Rydberg blockade on a 9-site patch of the triangular lattice, at detuning Δ = 0.5

9 atoms sit on a triangular grid of spacing 1 (dots are empty):
   1   .
 2   3   4
   5   .
 6   7   8
   9   .
A radius of 1.3 blockades 12 pairs: 1–2, 1–3, 2–3, 2–5, 3–4, 3–5, 5–6, 5–7, 6–7, 6–9, 7–8, 7–9. No such pair may be doubly excited. In units of half the Rabi frequency, H = −Σ σˣᵢ − Δk on the allowed configurations, where k counts excited atoms and Δ = 0.5. Bound the lowest energy E₀.

Bounds, including those on Hψ/ψ, ⟨k⟩ and the cliques' levels, are rounded outwards (lower ones down, upper ones up). Widths come from the printed bounds.

Keeping the blockade only inside the cliques {1,2,3}, {4}, {5}, {6,7,9}, {8} enlarges the space, which can only lower the energy. Each clique is then a superatom whose drive grows as √size, with lowest level −(0.5 + √(0.25 + 4×3))/2 = −2 and −(0.5 + √(0.25 + 4×1))/2 > −1.281, so E₀ ≥ −2×2 − 3×1.281 = −7.843.

Off-diagonal elements are ≤ 0, so E₀ ≥ min Hψ/ψ for any ψ > 0 (Barta). The N(k) configurations with k excitations leave at most F(k) atoms free to be excited. Take ψ = 0.9ᵏ. Then Hψ/ψ (last column) is lowest for an excited set that leaves the most free:
k | N | such a set | its free atoms | F | −k/0.9 − 0.5k − 0.9F ≥
0 | 1 | {} | {1…9} | 9 | −8.1
1 | 9 | {4} | {1,2,5…9} | 7 | −7.92
2 | 24 | {1,4} | {5…9} | 5 | −7.73
3 | 22 | {1,4,8} | {5,6,9} | 3 | −7.54
4 | 8 | {1,4,5,8} | {9} | 1 | −7.35
5 | 1 | {1,4,5,8,9} | {} | 0 | −8.06
So this ψ gives E₀ ≥ −8.10. From above, ψ = 0.95ᵏ weights the rows by N×0.9025ᵏ ≈ 1, 8.12, 19.5, 16.2, 5.31, 0.599. The unrounded weights give ⟨k⟩ ≥ 2.363, so E₀ ≤ −(0.5 + 2/0.95)⟨k⟩ ≤ −6.15.

Now let ψ be any function of k. Barta gives E₀ ≥ −7.62 if every ratio r(k) = ψ(k+1)/ψ(k) has F(k)r(k) ≤ 7.62 − 0.5k − k/r(k−1). Rounding each down:
  r(0) = 7.62/9 → 0.846
  r(1) = (7.62 − 0.5 − 1/0.846)/7 → 0.848
  r(2) = (7.62 − 1 − 2/0.848)/5 → 0.852
  r(3) = (7.62 − 1.5 − 3/0.852)/3 → 0.866
  r(4) = (7.62 − 2 − 4/0.866)/1 → 1.001
and finally 7.62 − 2.5 − 5/1.001 ≈ 0.12 ≥ 0. This is a tridiagonal eigenproblem with squared off-diagonals (k+1)F(k) = 9, 14, 15, 12, 5. Rayleigh's upper bound replaces F(k) by its mean (k+1)N(k+1)/N(k), giving 9, 2²×24/9 ≈ 10.7, 3²×22/24 ≈ 8.25, 4²×8/22 ≈ 5.82, 5²×1/8 ≈ 3.13.

Or each excited atom brings its own factor:
atoms | neighbours | factor | true occupation ≈
4, 8 | 4: {3} | 1.17 | 0.60
1, 9 | 1: {2,3} | 1.01 | 0.49
2, 6 | 2: {1,3,5} | 0.58 | 0.07
3, 7 | 3: {1,2,4,5} | 0.32 | 0.01
5 | 5: {2,3,6,7} | 1.01 | 0.41
Of the 65 configurations, none is worse than the first of these three:
  {3,7} excited, none free: −1 − 2/0.32 ≥ −7.250
  {2,4,7} excited, none free: −1.5 − 1/0.58 − 1/1.17 − 1/0.32 ≥ −7.204
  {1,4,5,8,9} excited, none free: −2.5 − 3/1.01 − 2/1.17 ≥ −7.180
So E₀ ≥ −7.250, against −8.10 with one factor.

Barta's and Rayleigh's bounds, each optimized separately, with parameters counted after symmetry and widths relative to the 4.1527 that driving provably gains below −2.5:
  ψ(k), from the two tridiagonal eigenvalues (5 parameters): [−7.6142, −6.2286], 33%
  a factor per excited atom (5 parameters): [−7.1758, −6.6359], 13%
  × a function of k (9 parameters): [−6.9417, −6.6409], 7.2%
  × a factor per free atom (12 parameters): [−6.6943, −6.6519], 1.0%
  × pair factors at distance 2 in the blockade graph (17 parameters): [−6.6830, −6.6520], 0.75%
  eigenvector (all 65 configurations): [−6.6528, −6.6527]

Elsewhere ψ(k) gives [−2.03, −1.89] at Δ = −4, [−6.38, −5.19] at Δ = 0, [−12.60, −11.49] at Δ = 2 and [−100.26, −100.15] at Δ = 20. For large Δ the ends approach −5Δ − 5/Δ and −5Δ − 3.13/Δ.